Bounds from concavity in the Hubbard model on a chain with triangles, hexagons and four sites per cell at n = 1

Spin-½ electrons move on an infinite one-dimensional lattice with sites A, B, C and D in each cell. Each cell's bonds, with the far end's cell offset in brackets, are of four types:
  α: A–B
  β: B–C, B–D
  γ: C–D
  δ: A–C(1), D–A(1)
Each site has three bonds.

  H = −Σ_bonds t T_ij + Σ_sites U d_i,

with T_ij = Σ_σ (c†_iσ c_jσ + h.c.), n_i = n_i↑ + n_i↓ and d_i = n_i↑ n_i↓. Here t = 1 and U = 4. There is n = 1 electron per site, and e is the ground-state energy per site. What do energy bounds at other values of U prove about w = ⟨∂H/∂U⟩ per site, in any ground state at U = 4?

Bounds on e and w are rounded outwards (lower ones down, upper ones up). Gaps come from the printed numbers.

Here w = 0.25⟨d_i on A⟩ + 0.25⟨d_i on B⟩ + 0.5⟨d_i on C and D⟩, averaged over equivalent terms. The ground state at U = 4 is a trial state at any other U, so e(U) ≤ e(4) + (U − 4)w. A lower bound at a larger U therefore limits w from below, and one at a smaller U from above.

Lower bounds come from Anderson's argument. In a symmetry-averaged state equivalent terms have equal means, so one cell of H − μ Σ n_i has the same mean as any cluster operator h with the same total coefficient for each type of term. That mean is at least the lowest level of h over all particle numbers, or the sum of these if several clusters share h. The equivalent sites are C ~ D. The coefficients are optimized on the sites A0 B0 C0 D0 (I) and A0 B1 C1 D1 (II), and then on A0 B0 C0 D0 A1 B1 C1 D1, there with T_ij and S_i·S_j allowed on further pairs (S_i the spin at i), in 7 s a point. Sites are named by position, so B1 is site B of cell 1. Upper bounds are from matrix-product states of bond dimension up to 56. The gap between the two is given relative to the energy that the upper bound gains over uncorrelated sites, filled at random so as to minimize just the on-site terms. These have energy 0.

At U = 4, with sites numbered from 1 as listed, the coefficients on four sites, at μ = 1.92, round to
  h on I = −T_12 − 0.96(T_23 + T_24)/2 − 0.04 T_34 + 1.33 d_1 + 4 d_2 − 0.64 n_1 − 1.84 n_2 − 0.08(n_3 + n_4)/2.
  h on II = −0.96 T_23 − 0.08 T_24 − 0.96 T_34 − 2 T_13 + 2.67 d_1 + 8 d_3 − 1.28 n_1 − 0.08 n_2 − 3.68 n_3 − 0.08 n_4.
With 0, 1, 2, … electrons the lowest levels are about 0.00, −2.55, −3.87, −3.976, −3.980, −3.980, −3.980, −2.59, 0.21 on I; 0.00, −5.10, −7.73, −7.950, −7.958, −7.958, −7.958, −5.16, 0.43 on II. The proved minima give e ≥ [−3.9801 − 7.9579 + 1.92 × 4]/4 ≥ −1.065. A separate certificate, not shown, has less rounded coefficients, and its own minima over all particle numbers give −1.063.

At U = 8, the coefficients on four sites, at μ = 3.91, round to
  h on I = −T_12 − 0.96(T_23 + T_24)/2 − 0.04 T_34 + 2.67 d_1 + 7.87 d_2 + 0.13(d_3 + d_4)/2 − 1.3 n_1 − 3.8 n_2 − 0.11(n_3 + n_4)/2.
  h on II = −0.95 T_23 − 0.09 T_24 − 0.96 T_34 − 2 T_13 + 5.33 d_1 + 0.13 d_2 + 15.74 d_3 + 0.13 d_4 − 2.61 n_1 − 0.11 n_2 − 7.6 n_3 − 0.11 n_4.
The levels are about 0.00, −4.25, −5.94, −6.084, −6.096, −6.066, −6.02, −4.24, 0.25 on I; 0.00, −8.50, −11.90, −12.184, −12.203, −12.15, −12.04, −8.51, 0.47 on II. The proved minima give e ≥ [−6.0956 − 12.2029 + 3.91 × 4]/4 ≥ −0.665. A separate certificate with less rounded coefficients gives −0.663.

The table's other lower bounds, including all those on 8 sites, come from separate certificates that are not shown. Unless stated otherwise, what follows uses the better lower bound in each row.
U | lower bound, 4 sites | lower bound, 8 sites | upper bound | gap
0 | −1.834 | −1.660 | – | –
1 | −1.599 | −1.419 | – | –
2 | −1.393 | −1.210 | −1.045 | 16%
3 | −1.215 | −1.029 | – | –
4 | −1.063 | −0.876 | −0.714 | 23%
6 | −0.828 | −0.650 | – | –
8 | −0.663 | −0.505 | −0.392 | 29%
12 | −0.462 | −0.344 | – | –
16 | −0.350 | −0.261 | – | –

The chords from U = 4 are:
  to 0: w ≤ (−0.714 + 1.660)/4 ≤ 0.237
  to 1: w ≤ (−0.714 + 1.419)/3 ≤ 0.235
  to 2: w ≤ (−0.714 + 1.210)/2 ≤ 0.248
  to 3: w ≤ (−0.714 + 1.029) ≤ 0.315
  to 6: w ≥ (−0.650 + 0.714)/2 ≥ 0.032
  to 8: w ≥ (−0.505 + 0.714)/4 ≥ 0.052
  to 12: w ≥ (−0.344 + 0.714)/8 ≥ 0.046
  to 16: w ≥ (−0.261 + 0.714)/12 ≥ 0.037
So 0.052 ≤ w ≤ 0.235, from U = 8 and 1. The trial state has 0.132 (uncertified). With four sites the range is 0.031 to 0.280. The short chord to 6 is not the best, and over so small a step the gap 0.162 amounts to 0.081 in w.

At U = 2 the best chords go to 6 and 0: w ≥ (−0.650 + 1.045)/4 ≥ 0.098 and w ≤ (−1.045 + 1.660)/2 ≤ 0.308, against 0.197 in the trial state.
At U = 8 the best chords go to 16 and 4: w ≥ (−0.261 + 0.392)/8 ≥ 0.016 and w ≤ (−0.392 + 0.876)/4 ≤ 0.121, against 0.045 in the trial state.
These two ranges overlap, so they do not prove that w changes at all. Concavity also fills in the table: e(5) is at least the average of −0.876 and −0.650, so at least −0.763, and at most −0.714 + 1 × (0.235) ≤ −0.479.